The quadrupole moment Θ_zz of SnSe from density matrices under an energy cap

SnSe has a bond of 2.35 Å, with z pointing from Sn to Se. Ĥ is the Coulomb Hamiltonian of 10 electrons (46 more are frozen) in 8 orbitals: 10σ² 11σ² 12σ² 6π⁴ of Hartree–Fock (RHF) in def2-TZVP (whose core potential replaces a further 28 electrons, not counted in the labels), and the span of their 3 most occupied MP2 natural virtuals. Its rounded integrals define a finite-basis problem, not the continuum one. Energies are in mEh, with totals counted from E(RHF) = −2613.252 Eh. The Fock levels are 10σ −845, 11σ −541, 12σ −344, 6π −331, 7π 96 and 13σ 284. Percentages are uncertified weights of vectors in excitations i → a of the RHF determinant (only the largest are listed).

ψ is the lowest of 328 ¹A₁ states (in C₂v), and A is the quadrupole moment Θ_zz, ½Σq(3z² − r²) over all charges q, about the centre of nuclear charge (in ea₀²). Operators are projected on these states. Enclose ⟨A⟩ in ψ by semidefinite programs over the 352 elements of the one- and two-electron density matrices, given the electron number N, the spin S and an upper bound U on the energy. Bounds are rounded outwards. Widths are taken from the printed bounds; other table entries, intermediate steps and diagnostics use unrounded values.

The one-electron matrix of A has the rounded eigenvalues −15.46, −11.05, −7.12 (×2), −2.94, 0.27 (×2), 0.28, and the nuclei and frozen electrons add 55.00. Filling the unrounded ones from either end with 5 pairs gives A₋ = −32.4 ≤ A ≤ A₊ = 36.6. Shell by shell, RHF gives 55.000 (nuclei and frozen electrons) − 2×4.811 (10σ) − 2×6.550 (11σ) − 2×10.464 (12σ) − 4×3.415 (6π) ≈ −2.31. Every state has ⟨O†O⟩ ≥ 0 for O ~ aa (D), a†a† (Q) and a†a (G), and ⟨O†O + OO†⟩ ≥ 0 for aaa (T1) and a†aa (T2). For O ~ a†a that keep its spin and spatial symmetry, the eigenstate ψ also obeys 8 Brillouin equations ⟨[Ĥ, O]⟩ = 0 (B) and, being the lowest, stability, ⟨[O†, [Ĥ, O]]⟩ ≥ 0 (St). So ⟨A⟩ lies between the extremes of A over all density matrices that pass these tests and have ⟨Ĥ⟩ ≤ U; no gap is needed. With U = −63.52, from full CI, verified dual solutions give these intervals, whose widths are in units of 0.827, the distance from RHF's −2.312 to the uncertified true −1.485:
conditions | largest block | seconds | energy ≥ | ⟨A⟩ | width
D and occupations ≤ 2 | 16 | 0.13 | −3233 | [−32.4, 36.6] | 83
DQ | 16 | 0.17 | −365 | [−11.4, 16.1] | 33
DQG | 24 | 0.41 | −69.8 | [−3.7, 0.8] | 5.4
DQG + B | 24 | 0.42 | −69.8 | [−2.0, −0.8] | 1.5
DQG + T1 + T2 | 160 | 8.5 | −63.91 | [−2.1, −0.9] | 1.5
DQG + T1 + T2 + B | 160 | 6.7 | −63.91 | [−1.59, −1.36] | 0.28

B removes 73% of the DQG width. It cannot raise the energy bound, since the relaxed set is closed under orbital rotations. T1 and T2 take the distance from that bound to U from 6.28 to 0.39, for which a square-root law predicts a width of 4.5×√(0.39/6.28) ≈ 1.1; it is 1.2. Keeping occupations between 0 and 2, DQG + B gives [−2.0, −0.7] without D, [−2.7, 1.2] without Q and [−5.1, 11.8] without G.

On states of this N and S, with the squares O†O sorted by O's spin, the DQG certificates read, with rounded multipliers, A + 3.7 ⪰ 0.174(U − Ĥ) + squares, whose mean in ψ includes 51% from singlet G, 26% from triplet G and 15% from singlet Q; and 0.8 − A ⪰ 0.175(U − Ĥ) + squares, whose mean in ψ includes 51% from singlet G, 23% from triplet G and 17% from singlet Q. DQG's extreme one-electron density matrices (uncertified) differ most in:
element | of A | at the minimum | in ψ | at the maximum
11σ–13σ | 5.99 | −0.074 | 0.013 | 0.101
6π–7π | 3.69 | −0.032 | 0.039 | 0.110
12σ–13σ | 0.53 | 0.007 | −0.035 | −0.081
10σ–13σ | 1.45 | −0.011 | 0.015 | 0.037
The minimum has |⟨[Ĥ, O]⟩| = 130 for the rotation of 11σ into 13σ, and a violated doublet T2 condition, led by a†(6π) a(6π) a(7π). The maximum has |⟨[Ĥ, O]⟩| = 130 for the rotation of 11σ into 13σ, and a violated doublet T2 condition, led by a†(6π) a(6π) a(7π).

Looser caps give these intervals, beside the extremes over genuine states under the same cap:
cap U | all ¹A₁ states (uncertified) | DQG | DQG + B | DQG + B + St
none | – | [−32.4, 36.6] | [−27.2, 22.3] | [−14.6, 20.4]
0 (RHF) | [−8.4, 5.5] | [−8.7, 5.9] | [−3.6, 1.8] | [−3.6, 1.8]
−58.3 (CISD) | [−3.5, 0.5] | [−4.4, 1.6] | [−2.2, −0.5] | [−2.2, −0.5]
−63.52 (full CI) | [−1.58, −1.39] | [−3.7, 0.8] | [−2.0, −0.8] | [−2.0, −0.8]

Under the RHF and CISD caps, DQG + B gives a narrower interval than perfect knowledge of which density matrices belong to states would. With no cap, B and St leave 51% of DQG's interval, and B alone 72%. The RHF value, −2.312, is first excluded by DQG + B, and DQG + T1 + T2 + B proves that correlation in this space raises ⟨A⟩ by 0.72 to 0.96 ea₀². ⟨A⟩ is negative, as DQG + B is the first to prove.